Ising frustrated two-leg ladder, with J₁, J₂, J₃, J₄, J₅, J₆ and h

Each cell of an infinite frustrated two-leg ladder has spins a and b, each ±1. A prime marks a spin of the previous cell, and a double prime one of the cell before that. The energy is the sum over cells of w = J₁ab + J₂(aa′ + bb′) + J₃(ab′ + ba′) + J₄aba′b′ + J₅(ab″ + ba″) + J₆(aba′ + abb′ + aa′b′ + ba′b′) − h(a + b). Bound the least energy per cell, E₀, over all sequences, for (J₁, J₂, J₃, J₄, J₅, J₆, h) = (3, 2, −1, −2, −2, 1, 5), (−1, 1, 1, −1, 2, 1, 4) and (−2, 3, 1, −2, 2, 2, 1).

Write a cell (a, b) as U = ++, X = +−, Y = −+ or D = −−. A sequence is a walk v → v′ on 16 states, the last two cells, and w(x) is the cost of appending x. For any function u, u(v′) − u(v) telescopes, so E₀ ≥ min [w + u(v′) − u(v)] over all steps. Any cycle's mean cost is an upper bound, and the best u reaches the minimum mean cycle.

For (3, 2, −1, −2, −2, 1, 5), no step is cheaper than appending U to UD, so E₀ ≥ 3 − 4 + 2 − 2 − 4 − 10 = −15. Howard's policy iteration chooses one step p from each state, at first the cheapest. It keeps the best cycle, reroutes the states that miss it, and solves u(v) = w − (cycle mean) + u(v′) along p. The next round takes the steps of least w + u(v′). The table gives each round's p, after rerouting, and its u.

v | w(U) | w(X) | w(Y) | w(D) | p₁ | u₁
UU | −7 | −3 | −3 | 13 | X | 6
UX | −11 | 1 | −11 | 21 | U | 0
UY | −11 | −11 | 1 | 21 | U | 0
UD | −15 | 1 | 1 | 13 | U | 0
XU | −3 | 1 | −7 | 9 | Y | 2
XX | −7 | 5 | −15 | 17 | Y | −2
XY | −7 | −7 | −3 | 17 | U | 4
XD | −11 | 5 | −3 | 9 | U | 4
YU | −3 | −7 | 1 | 9 | X | 2
YX | −7 | −3 | −7 | 17 | U | 4
YY | −7 | −15 | 5 | 17 | X | −2
YD | −11 | −3 | 5 | 9 | U | 4
DU | 1 | −3 | −3 | 5 | X | 6
DX | −3 | 1 | −11 | 13 | Y | 2
DY | −3 | −11 | 1 | 13 | X | 2
DD | −7 | 1 | 1 | 5 | U | 8

Round 1: repeating (UYUX) gives E₀ ≤ −9. Take u = u₁. Then no excess Δ = w + u(v′) − u(v) + 9 is negative:

v | u | Δ(U) | Δ(X) | Δ(Y) | Δ(D)
UU | 6 | 2 | 0 | 0 | 16
UX | 0 | 0 | 8 | 2 | 34
UY | 0 | 0 | 2 | 8 | 34
UD | 0 | 0 | 12 | 12 | 30
XU | 2 | 10 | 8 | 0 | 16
XX | −2 | 6 | 14 | 0 | 32
XY | 4 | 0 | 2 | 0 | 26
XD | 4 | 0 | 12 | 4 | 22
YU | 2 | 10 | 0 | 8 | 16
YX | 4 | 0 | 0 | 2 | 26
YY | −2 | 6 | 0 | 14 | 32
YD | 4 | 0 | 4 | 12 | 22
DU | 6 | 10 | 0 | 0 | 8
DX | 2 | 6 | 6 | 0 | 24
DY | 2 | 6 | 0 | 6 | 24
DD | 8 | 0 | 4 | 4 | 14

Δ vanishes along UY → YU → UX → XU → UY, which repeats (UXUY), so E₀ = 2J₅ − J₄ − 2J₆ − h = −9. The only other such cycle, (XXYY), shares no state with it, so there is no residual entropy. Now vary J₆ alone. As E₀ is concave, certificates at the crossings and limits (not shown) prove the whole table.

a ground state | E₀ | range
(U) | 4J₆ − 11 | J₆ ≤ 1/2
(XXYY) | −9 | 1/2 ≤ J₆ ≤ 1
(UXUY) | −7 − 2J₆ | 1 ≤ J₆ ≤ 8
(D) | 9 − 4J₆ | J₆ ≥ 8

For (−1, 1, 1, −1, 2, 1, 4), no step is cheaper than appending U to DD, so E₀ ≥ −1 − 2 − 2 − 1 − 4 − 8 = −18.

v | w(U) | w(X) | w(Y) | w(D) | p₁ | u₁ | p₂ | u₂
UU | 2 | 0 | 0 | −2 | D | 0 | D | 0
UX | −6 | 0 | 0 | 6 | D | 4 | D | 4
UY | −6 | 0 | 0 | 6 | D | 4 | D | 4
UD | −10 | 4 | 4 | 2 | U | −4 | U | −4
XU | −2 | −4 | 4 | 2 | X | 6 | U | 4
XX | −10 | −4 | 4 | 10 | U | 2 | U | 0
XY | −10 | −4 | 4 | 10 | U | 2 | U | 0
XD | −14 | 0 | 8 | 6 | U | −8 | U | −8
YU | −2 | 4 | −4 | 2 | Y | 6 | U | 4
YX | −10 | 4 | −4 | 10 | U | 2 | U | 0
YY | −10 | 4 | −4 | 10 | U | 2 | U | 0
YD | −14 | 8 | 0 | 6 | U | −8 | U | −8
DU | −6 | 0 | 0 | 6 | U | 0 | U | 0
DX | −14 | 0 | 0 | 14 | U | −2 | U | −4
DY | −14 | 0 | 0 | 14 | U | −2 | U | −4
DD | −18 | 4 | 4 | 10 | U | −12 | U | −12

Gaps are relative to the full range of the energy per cell, from the minimum to the maximum mean cycle, 17.
Round 1: repeating (DUU) gives E₀ ≤ −6. A worst step, XU → UU, gives E₀ ≥ −2 − 6 = −8, a gap of 12%.
Round 2: repeating (DUU) gives E₀ ≤ −6. Take u = u₂. Then no excess Δ = w + u(v′) − u(v) + 6 is negative:

v | u | Δ(U) | Δ(X) | Δ(Y) | Δ(D)
UU | 0 | 8 | 10 | 10 | 0
UX | 4 | 0 | 2 | 2 | 0
UY | 4 | 0 | 2 | 2 | 0
UD | −4 | 0 | 10 | 10 | 0
XU | 4 | 0 | 2 | 10 | 0
XX | 0 | 0 | 2 | 10 | 8
XY | 0 | 0 | 2 | 10 | 8
XD | −8 | 0 | 10 | 18 | 8
YU | 4 | 0 | 10 | 2 | 0
YX | 0 | 0 | 10 | 2 | 8
YY | 0 | 0 | 10 | 2 | 8
YD | −8 | 0 | 18 | 10 | 8
DU | 0 | 0 | 10 | 10 | 8
DX | −4 | 0 | 10 | 10 | 16
DY | −4 | 0 | 10 | 10 | 16
DD | −12 | 0 | 18 | 18 | 16

Δ vanishes along UD → DU → UU → UD, which repeats (UUD), so E₀ = (3J₁ − 2J₂ − 2J₃ + 3J₄ − 2J₅ + 4J₆ − 2h)/3 = −6. Other cycles, such as (UUDD), have no excess either. In all, 5 steps on 4 states lie on such cycles. The largest eigenvalue of their adjacency matrix is the root 1.2207 of x⁴ − x − 1, whose logarithm, 0.199, is the residual entropy per cell. Now vary h ≥ 0 alone.

a ground state | E₀ | range
(UUDD) | −6 | 0 ≤ h ≤ 4
(UUD) | (−10 − 2h)/3 | 4 ≤ h ≤ 7
(UX) | −1 − h | 7 ≤ h ≤ 11
(U) | 10 − 2h | h ≥ 11

For (−2, 3, 1, −2, 2, 2, 1), no step is cheaper than appending U to DD, so E₀ ≥ −2 − 6 − 2 − 2 − 4 − 2 = −18.

v | w(U) | w(X) | w(Y) | w(D) | p₁ | u₁ | p₂ | u₂ | p₃ | u₃
UU | 14 | 0 | 0 | −14 | D | −6 | D | −4 | D | −4
UX | −2 | 4 | −4 | 2 | Y | 4 | Y | 10 | U | 8
UY | −2 | −4 | 4 | 2 | X | 4 | X | 12 | U | 8
UD | −10 | 8 | 8 | −6 | U | 0 | D | 0 | D | 0
XU | 10 | −4 | 4 | −10 | D | −2 | D | 0 | D | 0
XX | −6 | 0 | 0 | 6 | U | 0 | U | 4 | U | 4
XY | −6 | −8 | 8 | 6 | U | 0 | U | 4 | U | 4
XD | −14 | 4 | 12 | −2 | U | −4 | U | 0 | U | 0
YU | 10 | 4 | −4 | −10 | D | −2 | D | 0 | D | 0
YX | −6 | 8 | −8 | 6 | Y | 0 | Y | 6 | U | 4
YY | −6 | 0 | 0 | 6 | U | 0 | U | 4 | U | 4
YD | −14 | 12 | 4 | −2 | U | −4 | U | 0 | U | 0
DU | 6 | 0 | 0 | −6 | D | 2 | D | 4 | D | 4
DX | −10 | 4 | −4 | 10 | U | −4 | U | 0 | U | 0
DY | −10 | −4 | 4 | 10 | U | −4 | U | 0 | U | 0
DD | −18 | 8 | 8 | 2 | U | −8 | U | −4 | U | −4

Gaps are relative to the full range, 24.
Round 1: repeating (UD) gives E₀ ≤ −8. The worst step, UD → DD, gives E₀ ≥ −6 − 8 = −14, a gap of 25%.
Round 2: repeating (DUD) gives E₀ ≤ −10. The worst step, UY → YU, gives E₀ ≥ −2 − 12 = −14, a gap of 17%.
Round 3: repeating (DUD) gives E₀ ≤ −10. Take u = u₃. Then no excess Δ = w + u(v′) − u(v) + 10 is negative:

v | u | Δ(U) | Δ(X) | Δ(Y) | Δ(D)
UU | −4 | 24 | 22 | 22 | 0
UX | 8 | 0 | 10 | 2 | 4
UY | 8 | 0 | 2 | 10 | 4
UD | 0 | 4 | 18 | 18 | 0
XU | 0 | 16 | 14 | 22 | 0
XX | 4 | 0 | 10 | 10 | 12
XY | 4 | 0 | 2 | 18 | 12
XD | 0 | 0 | 14 | 22 | 4
YU | 0 | 16 | 22 | 14 | 0
YX | 4 | 0 | 18 | 2 | 12
YY | 4 | 0 | 10 | 10 | 12
YD | 0 | 0 | 22 | 14 | 4
DU | 4 | 8 | 14 | 14 | 0
DX | 0 | 0 | 18 | 10 | 20
DY | 0 | 0 | 10 | 18 | 20
DD | −4 | 0 | 22 | 22 | 12

Δ vanishes along DD → DU → UD → DD, which repeats (UDD), so E₀ = (3J₁ − 2J₂ − 2J₃ + 3J₄ − 2J₅ − 4J₆ + 2h)/3 = −10. No other cycle ties. A cheapest fault, …(UDD) UDUDD (UDD)…, pays 4 on UD → DU. Now vary h ≥ 0 alone.

a ground state | E₀ | range
(UDD) | (2h − 32)/3 | 0 ≤ h ≤ 4
(UUD) | (−16 − 2h)/3 | 4 ≤ h ≤ 10
(UX) | −2 − h | 10 ≤ h ≤ 18
(U) | 16 − 2h | h ≥ 18